Mean-field theory and entanglement in the transverse-field Ising model on an open chain of four sites

Each site has a spin ½ with Pauli matrices X, Y, Z, and a string is a product of these. Is the lowest energy of a product of single-site states also a lower bound on the lowest eigenvalue E₀?
  (a) H = 3Z₁Z₂ + 3Z₂Z₃ + 3Z₃Z₄ − X₁ − 5X₂ − 5X₃ − X₄
  (b) H = Z₁Z₂ + Z₂Z₃ + Z₃Z₄ − X₁ − 5X₂ − 5X₃ − X₄

Bounds are rounded outwards (lower ones down, upper ones up). Percentages come from the rounded numbers as printed.

(a) Such a product, with Bloch vectors (xᵢ, yᵢ, zᵢ), has the energy E = 3z₁z₂ + 3z₂z₃ + 3z₃z₄ − x₁ − 5x₂ − 5x₃ − x₄. Each vector has length at most 1, so with one Lagrange multiplier for each site,
  L = (5/2)(x₁² + z₁²) + 7(x₂² + z₂²) + 7(x₃² + z₃²) + (5/2)(x₄² + z₄²) ≤ 19,
and completing the squares gives
  2E + L + 278/35 = (1/10)(5x₁ − 2)² + (1/10)(5x₄ − 2)² + (1/10)(5z₁ + 6z₂)² + (1/10)(6z₃ + 5z₄)² + (1/7)(7x₂ − 5)² + (1/7)(7x₃ − 5)² + (1/85)(17z₂ + 15z₃)² + (64/85)z₃².
So every product of single-site states, and every mixture of them, has E ≥ −(19 + 278/35)/2 = −943/70 ≥ −13.4715.

Now allow entanglement, and start from the state with X₁ = X₂ = X₃ = X₄ = 1. With c = cos θ and s = sin θ, U = exp(iθG/2) has U†PU = cP + i·sPG if P anticommutes with G. Apply U in turn for
  G = Z₃Y₄, c₁ = 15/17, s₁ = −8/17
  G = Z₁Y₂, c₂ = 15/17, s₂ = −8/17
  G = Y₂Z₃, c₃ = 24/25, s₃ = −7/25
Only products of the fixed strings have nonzero means in the starting state, so ⟨Z₁Z₂⟩ = s₂c₃ = −192/425, ⟨Z₂Z₃⟩ = c₂s₃ = −21/85, ⟨Z₃Z₄⟩ = s₁ = −8/17, ⟨X₁⟩ = c₂ = 15/17, ⟨X₂⟩ = c₂c₃ = 72/85, ⟨X₃⟩ = c₁c₃ = 72/85, ⟨X₄⟩ = c₁ = 15/17. This gives ⟨H⟩ = 3·(−192/425) + 3·(−21/85) + 3·(−8/17) − 15/17 − 5·(72/85) − 5·(72/85) − 15/17 = −5841/425 ≤ −13.7435. That is 2.0% deeper than the bound on products. So mean-field theory gives no lower bound, and every ground state is entangled.

On any set of mutually anticommuting strings P, Σ⟨P⟩² ≤ 1, because the operator Σ⟨P⟩P has the mean Σ⟨P⟩² and squares to that same number. These inequalities can be added with weights. The weighted sets
  1 × {Z₁Z₂, X₁}
  3 × {Z₁Z₂, X₂}
  2 × {Z₂Z₃, X₂}
  2 × {Z₂Z₃, X₃}
  3 × {Z₃Z₄, X₃}
  1 × {Z₃Z₄, X₄}
add up to 4⟨Z₁Z₂⟩² + 4⟨Z₂Z₃⟩² + 4⟨Z₃Z₄⟩² + ⟨X₁⟩² + 5⟨X₂⟩² + 5⟨X₃⟩² + ⟨X₄⟩² ≤ 12. By Cauchy–Schwarz, with each squared coupling divided by its coefficient in that sum,
  ⟨H⟩² ≤ 12·(9/4 + 9/4 + 9/4 + 1 + 25/5 + 25/5 + 1) = 225,
so all states have ⟨H⟩ ≥ −15.

Hence −15 ≤ E₀ ≤ −13.7435, a gap of 9.1% of the trial energy's depth below the spectrum's mean (at 0). Numerically (uncertified) E₀ ≈ −14.0536, so the lower bound has 75% of the slack.

(b) Here E = z₁z₂ + z₂z₃ + z₃z₄ − x₁ − 5x₂ − 5x₃ − x₄. With
  L = (x₁² + z₁²) + 5(x₂² + z₂²) + 5(x₃² + z₃²) + (x₄² + z₄²) ≤ 12,
we have
  2E + L + 12 = (x₁ − 1)² + 5(x₂ − 1)² + 5(x₃ − 1)² + (x₄ − 1)² + (z₁ + z₂)² + (z₃ + z₄)² + (1/4)(4z₂ + z₃)² + (15/4)z₃².
So every product of single-site states has E ≥ −(12 + 12)/2 = −12.

Now allow entanglement, and take these blocks side by side (unnormalized, with Z = 1 on ↑):
  5|↑↑⟩ + 6|↑↓⟩ + 6|↓↑⟩ + 5|↓↓⟩ on sites 1 and 2, with ⟨X₁⟩ = ⟨X₂⟩ = 60/61, ⟨Z₂⟩ = 0, ⟨Z₁Z₂⟩ = −11/61
  5|↑↑⟩ + 6|↑↓⟩ + 6|↓↑⟩ + 5|↓↓⟩ on sites 3 and 4, with ⟨X₃⟩ = ⟨X₄⟩ = 60/61, ⟨Z₃⟩ = 0, ⟨Z₃Z₄⟩ = −11/61
A term's mean is the product of its parts' means in the blocks. This gives ⟨H⟩ = −11/61 − 11/61 − 60/61 − 5·(60/61) − 5·(60/61) − 60/61 = −742/61 ≤ −12.1639. That is 1.4% deeper than the bound on products, so the ground state is entangled.

The weighted sets
  1 × {Z₁Z₂, X₁}
  3 × {Z₁Z₂, X₂}
  2 × {Z₂Z₃, X₂}
  2 × {Z₂Z₃, X₃}
  3 × {Z₃Z₄, X₃}
  1 × {Z₃Z₄, X₄}
add up to 4⟨Z₁Z₂⟩² + 4⟨Z₂Z₃⟩² + 4⟨Z₃Z₄⟩² + ⟨X₁⟩² + 5⟨X₂⟩² + 5⟨X₃⟩² + ⟨X₄⟩² ≤ 12. By Cauchy–Schwarz,
  ⟨H⟩² ≤ 12·(1/4 + 1/4 + 1/4 + 1 + 25/5 + 25/5 + 1) = 153,
so all states have ⟨H⟩ ≥ −3√17 ≥ −12.3694.

Hence −12.3694 ≤ E₀ ≤ −12.1639, a gap of 1.7% of the trial energy's depth below the spectrum's mean (at 0). Numerically E₀ ≈ −12.2174, so the lower bound has 74% of the slack.